Adding strictly correlated electrons to 9 sites of a triangular lattice

A finite lattice model has any number of electrons, at most one per site. Along two unit vectors at 60°, the sites are A (0,0), B (0,1), C (1,1), D (4,0), E (5,0), F (3,1), G (4,1), H (5,1), J (4,2):

  A       D E
   B C   F G H
            J

The Coulomb pair energy 60/r is rounded to w = 60, 35, 30, 23, 20, 17, 15, 13, 12, 11, 11 at squared distances r² = 1, 3, 4, 7, 9, 13, 16, 21, 25, 28, 31. For 0 ≤ x ≤ 1 the mean occupations are ρ = A x, B x, C 0.3, D 0.5, E 0.3, F 0.7, G 0.5, H 0.2, J 0.3. A plan is a mixture of configurations (lists of occupied sites) with these means, and V(x) is the least mean repulsion of any plan.

The pair energies are
   B  C  D  E  F  G  H  J
A 60 35 15 12 17 13 11 11
B    60 17 13 20 15 12 13
C       23 17 30 20 15 17
D          60 60 60 35 30
E             35 60 60 35
F                60 30 35
G                   60 60
H                      60

Lower bounds. For a potential u on the sites, let c be the least of repulsion minus summed u over the 512 configurations. Averaging over a plan gives V(x) ≥ c + Σ u_i ρ_i(x), a line of slope u_A + u_B. Each u below is optimal at the stated x, and a configuration that attains c is in brackets.
1. At x = 0, u = (30, 35, 46, 98, 78, 101, 105, 72, 72) has c = 90 − 236 = −146 (AFG) and Σuρ = 245.4 + 65x, so V ≥ 99.4 + 65x.
2. At x = 1, u = (123, 152, 138, 127, 103, 132, 131, 96, 94) has c = 318 − 671 = −353 (ABCDG) and Σuρ = 341.1 + 275x, so V ≥ −11.9 + 275x.
3. Lines 1 and 2 cross at x = 0.53, where u = (90, 96, 82, 114, 91, 119, 119, 84, 84) has c = 180 − 419 = −239 (ABDG) and Σuρ = 293.7 + 186x, so V ≥ 54.7 + 186x.
4. Lines 1 and 3 cross at x ≈ 0.37, where u = (63, 69, 80, 112, 91, 115, 118, 85, 83) has c = 166 − 373 = −207 (ACDG) and Σuρ = 288.7 + 132x, so V ≥ 81.7 + 132x.
5. Lines 2 and 3 cross at x ≈ 0.75, where u = (100, 129, 115, 124, 101, 129, 129, 94, 94) has c = 180 − 482 = −302 (ABDG) and Σuρ = 328.6 + 229x, so V ≥ 26.6 + 229x.
6. Lines 1 and 4 cross at x ≈ 0.26, where u = (43, 49, 60, 112, 89, 115, 116, 83, 83) has c = 168 − 353 = −185 (ADFH) and Σuρ = 280.7 + 92x, so V ≥ 95.7 + 92x.
7. Lines 3 and 5 cross at x ≈ 0.65, where u = (100, 106, 92, 124, 101, 129, 129, 94, 94) has c = 180 − 459 = −279 (ABDG) and Σuρ = 321.7 + 206x, so V ≥ 42.7 + 206x.
8. Lines 2 and 5 cross at x ≈ 0.84, where u = (103, 132, 118, 127, 101, 132, 129, 94, 94) has c = 277 − 588 = −311 (ABDFH) and Σuρ = 333.1 + 235x, so V ≥ 22.1 + 235x.
9. Lines 1 and 6 cross at x ≈ 0.14, where u = (40, 45, 56, 108, 88, 111, 115, 82, 82) has c = 145 − 321 = −176 (AEFJ) and Σuρ = 273.4 + 85x, so V ≥ 97.4 + 85x.
10. Lines 6 and 9 cross at x ≈ 0.24, where u = (40, 46, 57, 109, 89, 112, 116, 83, 83) has c = 145 − 324 = −179 (AEFJ) and Σuρ = 276.2 + 86x, so V ≥ 97.2 + 86x.

Upper bounds. At both ends, and wherever the highest line changes, a plan attains it:
x = 0: 0.3 CDG + 0.3 EFJ + 0.2 DFH + 0.2 FG costs 0.3·103 + 0.3·105 + 0.2·125 + 0.2·60 = 99.4.
Lines 1 and 9, x = 2/20 = 0.1: 0.3 CDG + 0.3 EFJ + 0.2 DFH + 0.1 AFG + 0.1 BFG costs 0.3·103 + 0.3·105 + 0.2·125 + 0.1·90 + 0.1·95 = 105.9.
Lines 9 and 10, x = 0.2: 0.3 CDG + 0.2 AEFJ + 0.2 BFG + 0.2 DFH + 0.1 EFJ costs 0.3·103 + 0.2·145 + 0.2·95 + 0.2·125 + 0.1·105 = 114.4.
Lines 10 and 6, x = 1.5/6 = 0.25: 0.3 CDG + 0.25 AEFJ + 0.2 BFG + 0.2 DFH + 0.05 BEFJ costs 0.3·103 + 0.25·145 + 0.2·95 + 0.2·125 + 0.05·151 = 118.7.
Lines 6 and 4, x = 14/40 = 0.35: 0.3 CDG + 0.2 ADFH + 0.2 BFG + 0.15 AEFJ + 0.15 BEFJ costs 0.3·103 + 0.2·168 + 0.2·95 + 0.15·145 + 0.15·151 = 127.9.
Lines 4 and 3, x = 27/54 = 0.5: 0.3 ACDG + 0.3 BEFJ + 0.2 ADFH + 0.2 BFG costs 0.3·166 + 0.3·151 + 0.2·168 + 0.2·95 = 147.7.
Lines 3 and 7, x = 12/20 = 0.6: 0.3 ACDG + 0.3 BEFJ + 0.2 ABFG + 0.1 ADFH + 0.1 BDFH costs 0.3·166 + 0.3·151 + 0.2·185 + 0.1·168 + 0.1·174 = 166.3.
Lines 7 and 5, x = 16.1/23 = 0.7: 0.3 ACDG + 0.2 ABEFJ + 0.2 ABFG + 0.2 BDFH + 0.1 BEFJ costs 0.3·166 + 0.2·251 + 0.2·185 + 0.2·174 + 0.1·151 = 186.9.
Lines 5 and 8, x = 4.5/6 = 0.75: 0.3 ABEFJ + 0.25 ACDG + 0.2 ABFG + 0.2 BDFH + 0.05 BCDG costs 0.3·251 + 0.25·166 + 0.2·185 + 0.2·174 + 0.05·195 = 198.35.
Lines 8 and 2, x = 34/40 = 0.85: 0.3 ABEFJ + 0.2 ABDFH + 0.2 ABFG + 0.15 ACDG + 0.15 BCDG costs 0.3·251 + 0.2·277 + 0.2·185 + 0.15·166 + 0.15·195 = 221.85.
x = 1: 0.3 ABCDG + 0.3 ABEFJ + 0.2 ABDFH + 0.2 ABFG costs 0.3·318 + 0.3·251 + 0.2·277 + 0.2·185 = 263.1.
Mixing neighbouring plans attains it in between, so V is exact throughout. Its greatest sag below its end-to-end chord is 33.55, and relative to that the largest gap was 58% with 2 lines, 21% with 3, 12% with 4, 10% with 5, 3.2% with 6, 2.2% with 7 or 8 and 0.13% with 9.

At a kink two potentials are optimal, so their difference stops a combination of counts n from fluctuating:
x | slope | in every optimal plan
0.1 | 65 → 85 | n(ABCDEFGHJ) = 3
0.2 | 85 → 86 | n(BCDEFGHJ) = 3
0.25 | 86 → 92 | n(ABCDF) = 2
0.35 | 92 → 132 | 10n(ABC) + n(EGH) = 11
0.5 | 132 → 186 | 27n(AB) + 4n(F) + 2n(CD) + n(GJ) − n(H) = 32, and also n(AB) = 1
0.6 | 186 → 206 | n(ABCDEFGHJ) = 4
0.7 | 206 → 229 | n(BC) = 1
0.75 | 229 → 235 | n(ABCDF) = 3
0.85 | 235 → 275 | 10n(ABC) + n(EGH) = 21
For any bias b between 132 and 186, V(x) − bx is least at x = 0.5. Of the slope's overall rise of 210, the kinks where the total number is sharp carry 20 at x = 0.1 (three electrons) and 20 at x = 0.6 (four electrons).